Two protons and six neutrons in the 0g9/2 shell with a delta force: bounds on the lowest I = 0, T = 2 level

Two protons and six neutrons occupy one j = 9/2 orbit, a finite basis of 20 states, as in the simplest model of ⁸⁸Mo on a ⁸⁰Zr core. In MeV,
H = −2 n₀ − 1.03 n₁ − 0.48 n₂ − 0.45 n₃ − 0.25 n₄ − 0.36 n₅ − 0.15 n₆ − 0.4 n₇ − 0.08 n₈ − 0.73 n₉,
where n_J counts the pairs of angular momentum J = 0, …, 9 (isospin 1 for even J, 0 for odd). The pair energies are those of an attractive contact force, scaled and rounded. Bound E, the lowest of the ten levels with total spin I = 0 and isospin T = 2.

Bounds are rounded outwards (lower ones down, upper ones up), and the certificate's collected terms down. Gaps and percentages come from the printed numbers.

⟨H⟩ depends only on the mean n_J ≥ 0, so minimizing it under any conditions that every state obeys bounds E from below. There are 8·7/2 = 28 pairs, so E ≥ 28·(−2) = −56. Written as a sum over pairs, T² fixes Y = n₀ + n₂ + n₄ + n₆ + n₈ at T(T + 1)/2 + 3·8·6/8 = 21. Likewise I² fixes X = 2 n₁ + 6 n₂ + 12 n₃ + 20 n₄ + 30 n₅ + 42 n₆ + 56 n₇ + 72 n₈ + 90 n₉ at I(I + 1) + 8·6·j(j + 1) = 1188. These sum rules give −32.23, at n₀ = 53/4, n₈ = 31/4 and n₉ = 7.

The square of the rank-k multipole operator (k = 2, …, 9) can't be negative. Recoupled into pairs, it is G_k = 8 + 2 Σ R_k(J) n_J ≥ 0, with R_k(J) = −10(−1)^J{9/2 9/2 J; 9/2 9/2 k} (a 6j symbol). The isovector one (k ≥ 1) is G′_k = 24 + 2 (Σ_(J even) − 3 Σ_(J odd)) R_k(J) n_J ≥ 0. The SO(5) quasi-spin Casimir gives n₀ = [(8 − v)(18 − v)/4 + t(t + 1) − 6]/10 at seniority v and reduced isospin t. State counting allows (v, t) = (0, 0), (4, 2), (4, 0) and (6, 1), with n₀ = 3, 7/5, 4/5 and 1/5, so 1/5 ≤ n₀ ≤ 3.

Of these 19 inequalities the minimum violates ten. Each step imposes the violated one that raises the bound most. Only the closest runners-up are named, and bounds come from the unrounded minima.
1. Imposing n₀ ≤ 3 gives E ≥ −17.03, at n₀ = 3, n₂ = 123/11, n₈ = 75/11 and n₉ = 7. In its place, G₅ (which was −22) would give −20.24, G₉ (which was −19) would give −22.95 and G₇ (which was −19) would give −23.12.
2. G₉ = 8 − (92378 n₀ − 75582 n₁ + 50388 n₂ − 27132 n₃ + 11628 n₄ − 3876 n₅ + 969 n₆ − 171 n₇ + 19 n₈ − n₉)/46189 is −10.2 there. Imposing G₉ ≥ 0 gives E ≥ −16.26, at n₀ = 3, n₁ ≈ 3.30, n₂ ≈ 6.78, n₈ ≈ 11.22 and n₉ ≈ 3.70. In its place, G₃ (which was −8.4) would give −16.26, G′₁ (which was −30) would give −16.54 and G′₃ (which was −8.8) would give −16.68.
3. G₃ = 8 − (6006 n₀ + 4550 n₁ + 2093 n₂ − 555 n₃ − 2429 n₄ − 2709 n₅ − 1120 n₆ + 1568 n₇ + 2940 n₈ − 1764 n₉)/3003 is −16.5 there. Imposing G₃ ≥ 0 gives E ≥ −15.47, at n₀ = 3, n₁ ≈ 1.717, n₂ ≈ 4.209, n₆ ≈ 10.305, n₈ ≈ 3.486 and n₉ ≈ 5.283. In its place, G₅ (which was −1.7) would give −15.51.
4. G₅ = 8 − (858 n₀ + 338 n₁ − 247 n₂ − 387 n₃ − 17 n₄ + 339 n₅ + 104 n₆ − 376 n₇ + 204 n₈ − 36 n₉)/429 is −0.642 there. Imposing G₅ ≥ 0 gives E ≥ −15.20, at n₀ ≈ 2.796, n₁ ≈ 1.702, n₂ ≈ 4.566, n₆ ≈ 10.053, n₈ ≈ 3.585 and n₉ ≈ 5.298. In its place, G′₁ (which was −5.4) would give −15.30.
5. G′₁ = 24 − (198 n₀ − 570 n₁ + 174 n₂ − 450 n₃ + 118 n₄ − 234 n₅ + 30 n₆ + 78 n₇ − 90 n₈ + 486 n₉)/99 is −5.6 there. Imposing G′₁ ≥ 0 gives E ≥ −14.93, at n₀ = 3, n₁ ≈ 1.30, n₂ ≈ 3.84, n₃ ≈ 0.900, n₆ ≈ 10.00, n₈ ≈ 4.16 and n₉ ≈ 4.80. In its place, G′₂ (which was −1.8) would give −15.20.
6. G₇ = 8 − (43758 n₀ − 5746 n₁ − 21216 n₂ + 11424 n₃ + 11288 n₄ − 19176 n₅ + 12597 n₆ − 4603 n₇ + 927 n₈ − 81 n₉)/21879 is −0.321 there. Imposing G₇ ≥ 0 gives E ≥ −14.87, at n₀ = 3, n₁ = 6/5, n₂ ≈ 3.937, n₃ ≈ 0.8939, n₅ ≈ 0.1529, n₆ ≈ 9.789, n₈ ≈ 4.274 and n₉ ≈ 4.753. In its place, G′₂ (which was −0.65) would give −14.93.
Now all 19 hold. For a certificate, subtract the conditions with rounded multipliers, collect terms, and give all 28 pairs the lowest coefficient:
H ≥ H − 0.05898 (3 − n₀) − 0.2809 G₃ − 0.1755 G₅ − 0.108 G′₁ − 0.1903 G₇ − 0.7236 (Y − 21) − 0.00861 (X − 1188)
≥ 17.4817 − 1.1553 n₀ − 1.1552 n₁ − 1.1553 n₂ − 1.1551 n₃ − 1.1531 n₄ − 1.1551 n₅ − 1.1552 n₆ − 0.8443 n₇ − 1.1552 n₈ − 1.1552 n₉
≥ 17.4817 − 28·1.1553 ≥ −14.87.
Leaving out one group at a time, the linear program falls to −16.27 without the odd-rank G_k and to −15.20 without the G′_k, and can spare seniority or the even-rank G_k.

Trial states in this sector bound E from above. The one of seniority 0, with n_J ≈ 3.00, 0.38, 2.05, 0.89, 3.68, 1.40, 5.32, 1.91, 6.95, 2.42, gives E ≤ −13.08. One of greatest G₂, with n_J ≈ 1.80, 0.61, 3.64, 1.44, 4.29, 0.81, 4.06, 0.70, 7.20, 3.44, gives E ≤ −11.96. The best I = 0, T = 2 vector in 606 determinants (20 ms), with n_J ≈ 2.90, 0.57, 2.31, 0.84, 3.77, 1.18, 5.21, 1.61, 6.82, 2.81, gives E ≤ −13.26. The best vector's excess of 1.61 MeV over −14.87 comes from the certificate's terms (multiplier times value in the unrounded state), led by 0.108·9.07 for G′₁ (61%), 0.311·1.61 for n₇ (31%), 0.1903·0.296 for G₇ (3%) and 0.1755·0.194 for G₅ (2%).

For O of the form a†a†a† (T1) or a†a†a (T2), the three-body terms of O†O + OO† ≥ 0 cancel, which leaves 49 matrix conditions on the n_J, of size ≤ 10. Step 6 violates 25, above all T2 at rank 5/2 and isospin 1/2. That one implies 19 n₀ − 56 n₁ + 28 n₂ − 31 n₃ + 44 n₄ + 99 n₅ − 22 n₆ + 72 n₇ − 6 n₈ − 24 n₉ ≥ 0, where step 6 has −268, and this cut alone gives −14.86. With all 49, a minimum (uncertified) has n_J ≈ 2.83, 0.70, 2.49, 0.79, 3.89, 1.02, 5.05, 1.42, 6.75, 3.07.
conditions | E ≥ | gap | time
sum rules | −32.23 | 397% | <1 ms
linear program | −14.87 | 34% | 2 ms
+ T1 | −14.83 | 33% | 20 ms
+ T2 | −13.38 | 2.5% | 50 ms
Gaps to the upper bound are shares of the 4.78 MeV of binding below −8.48, the mean energy of all T = 2 states. So −13.38 ≤ E ≤ −13.26 MeV, with the lower bound from the T2 row, whose own certificate isn't printed.

Nearby spins have these numbers of levels, two lower bounds and upper bound.
I | levels | linear program | + T1, T2 | E ≤
0 | 10 | −14.87 | −13.38 | −13.26
1 | 13 | −12.56 | −11.42 | −10.28
2 | 32 | −13.90 | −12.77 | −11.98
3 | 32 | −13.05 | −11.96 | −10.46
4 | 47 | −13.82 | −12.68 | −11.53
5 | 44 | −12.96 | −11.87 | −10.63
6 | 52 | −13.71 | −12.54 | −11.40
7 | 45 | −12.82 | −11.73 | −10.60
The lowest T = 2 level lies at or below −13.26. Run on all 21 possible spins, listed or not, the linear program leaves I = 0, 2, 4, 6 or 8 for it, the least bound among the rest being −13.05 at I = 3. Adding T1 and T2 proves that I = 0, the least bound among the rest being −12.77 at I = 2.